Cutting a C₁₂H₁₂ non-Kekulé diradical with one hexagon into fragments: lower bounds in the Hubbard model

The molecule is C₁₂H₁₂, with the SMILES [CH2]C(=C)c1cccc(C([CH2])=C)c1. Its 12 carbons, numbered in that order, have one π orbital each, and the 12 bonds are 1–2–3, 4–5–…–10, 2–4, 4–12, 8–12 and 9–11. The Hamiltonian is H = −t Σ hᵢⱼ + U Σ nᵢ↑nᵢ↓, where hᵢⱼ = Σσ (c†ᵢσ cⱼσ + h.c.) hops along a bond. Here t = 1 and U = 3, so energies are in units of t.

We bound E₀, the lowest energy of this finite lattice model with 12 π electrons, using interacting pieces of at most six atoms.

Bounds are rounded outwards (lower ones down, upper ones up), unless marked “about”. Gaps and percentages come from the printed numbers.

From above, the best determinant found, with Sᶻ = 1, gives −6.964 and a Lanczos vector of spin 1 over 853,776 determinants gives E₀ ≤ −8.025, with a hopping energy of −12.6. For a lower bound, put xᵢ = nᵢ − 1 and qᵢ = xᵢ²/2. Since Σxᵢ = 0, the on-site terms equal 3Σqᵢ. If H is cut into pieces, E₀ is at least the sum of their lowest eigenvalues, each taken over all electron numbers N and spins S (Anderson's bound).

Start with the connected triples. Each term is shared equally among those of the 16 pieces that contain it. Like pieces share a row.

piece | how many | N, S | energy ≥
−0.5(h₁₂ + h₂₃) + 1.5(q₁ + q₃) + 0.6q₂ | 2 | 3, 1/2 | −0.87494
−0.5h₁₂ − 0.25h₂₄ + 1.5q₁ + 0.6q₂ + (3/7)q₄ | 4 | 3, 1/2 | −0.69553
−0.25h₂₄ − (1/3)h₄₅ + 0.6q₂ + (3/7)q₄ + 0.75q₅ | 2 | 3, 1/2 | −0.54661
−0.25h₂₄ − (1/3)h₄,₁₂ + 0.6(q₂ + q₁₂) + (3/7)q₄ | 2 | 3, 1/2 | −0.56725
−(1/3)h₄₅ − (1/2)h₅₆ + (3/7)q₄ + (3/4)q₅ + q₆ | 2 | 3, 1/2 | −0.81397
−(1/3)(h₄₅ + h₄,₁₂) + (3/7)q₄ + 0.75q₅ + 0.6q₁₂ | 2 | 3, 1/2 | −0.64750
−(1/3)(h₄,₁₂ + h₈,₁₂) + (3/7)(q₄ + q₈) + 0.6q₁₂ | 1 | 3, 1/2 | −0.67490
−(1/2)(h₅₆ + h₆₇) + (3/4)(q₅ + q₇) + q₆ | 1 | 3, 1/2 | −0.96715

So E₀ ≥ −2×0.87494 − 4×0.69553 − 2×0.54661 − 2×0.56725 − 2×0.81397 − 2×0.64750 − 0.67490 − 0.96715 = −11.32471. The pieces' ground states disagree: ⟨h₄₅⟩ is 1.04 in {4, 5, 6} but 1.53 in {2, 4, 5} (the symmetry-averaged trial state has 1.11), and ⟨q₄⟩ is 0.057 in {1, 2, 4} but 0.184 in {4, 5, 12} (the trial state has 0.160). Moving a little of a term to the piece where it contributes the higher energy raises the sum.

The next table tunes the shares, then adds a free-electron piece that spans the whole graph (its minimum is −Σ|one-electron levels|), and then lets overlapping pieces trade terms Sᵢ·Sⱼ, xᵢxⱼ and longer hops that cancel in the sum. A piece that lies inside a larger one is dropped. A linking piece is a bond that those rings miss, with its neighbours if that makes at most six.

pieces | how many | atoms in each | equal | tuned | free piece | trades | gap/hopping energy | seconds
bonds | 12 | 2 | −16.721 | −16.633 | −12.284 | −12.284 | 34% | 0.8
stars (an atom and its neighbours) | 8 | 3–4 | −9.867 | −8.893 | −8.893 | −8.823 | 6.3% | 2.0
connected triples | 16 | 3 | −11.325 | −10.553 | −10.208 | −10.160 | 17% | 2.7
hexagons with linking pieces | 3 | 6 | −8.739 | −8.445 | −8.445 | −8.365 | 2.7% | 9.8
connected sets of four | 22 | 4 | −11.425 | −8.777 | −8.777 | −8.579 | 4.4% | 8.1
bonds with all their neighbours | 8 | 4–6 | −9.944 | −8.605 | −8.605 | −8.385 | 2.9% | 8.6

For the hexagons with linking pieces, the three steps remove 41%, 0% and 11% of the equal shares' gap. Without the free piece, the tuned bonds do worse than simply dropping U, which gives about −14.38.

Here is a whole certificate on the hexagons with linking pieces, with the shares from the column “trades” rounded. One piece is left with no terms. Copies are images under the symmetries of H. A piece's slack is its mean in the symmetry-averaged trial state less its bound.

piece | copies | N, S | energy ≥ | slack
−(h₁₂ + h₂₃ + h₂₄) − 0.45h₄₅ − 0.55h₄,₁₂ + 3(q₁ + q₂ + q₃) + 2.55q₄ + 0.4q₅ + 0.5q₁₂ + 0.25x₄x₅ + 0.15x₄x₁₂ + 0.05x₅x₁₂ + 0.35S₄·S₅ + 0.25S₄·S₁₂ + 0.75S₅·S₁₂ | 2 | 6, 1 | −2.794 | 0.118
−0.55(h₄₅ + h₇₈) − 0.45(h₄,₁₂ + h₈,₁₂) − (h₅₆ + h₆₇) + 0.45(q₄ + q₈) + 2.6(q₅ + q₇) + 3q₆ + 2q₁₂ − 0.25(x₄x₅ + x₇x₈) − 0.15(x₄x₁₂ + x₈x₁₂) − 0.05(x₅x₁₂ + x₇x₁₂) − 0.35(S₄·S₅ + S₇·S₈) − 0.25(S₄·S₁₂ + S₈·S₁₂) − 0.75(S₅·S₁₂ + S₇·S₁₂) | 1 | 6, 0 | −2.804 | 0.131

So E₀ ≥ −2×2.794 − 2.804 = −8.392. The slacks of all copies add up to 0.367, which is this certificate's gap, and 64% of that lies in the piece on {1, 2, 3, 4, 5, 12} and its image. The best entry in the table of all the cuts gives −8.365 ≤ E₀ ≤ −8.025.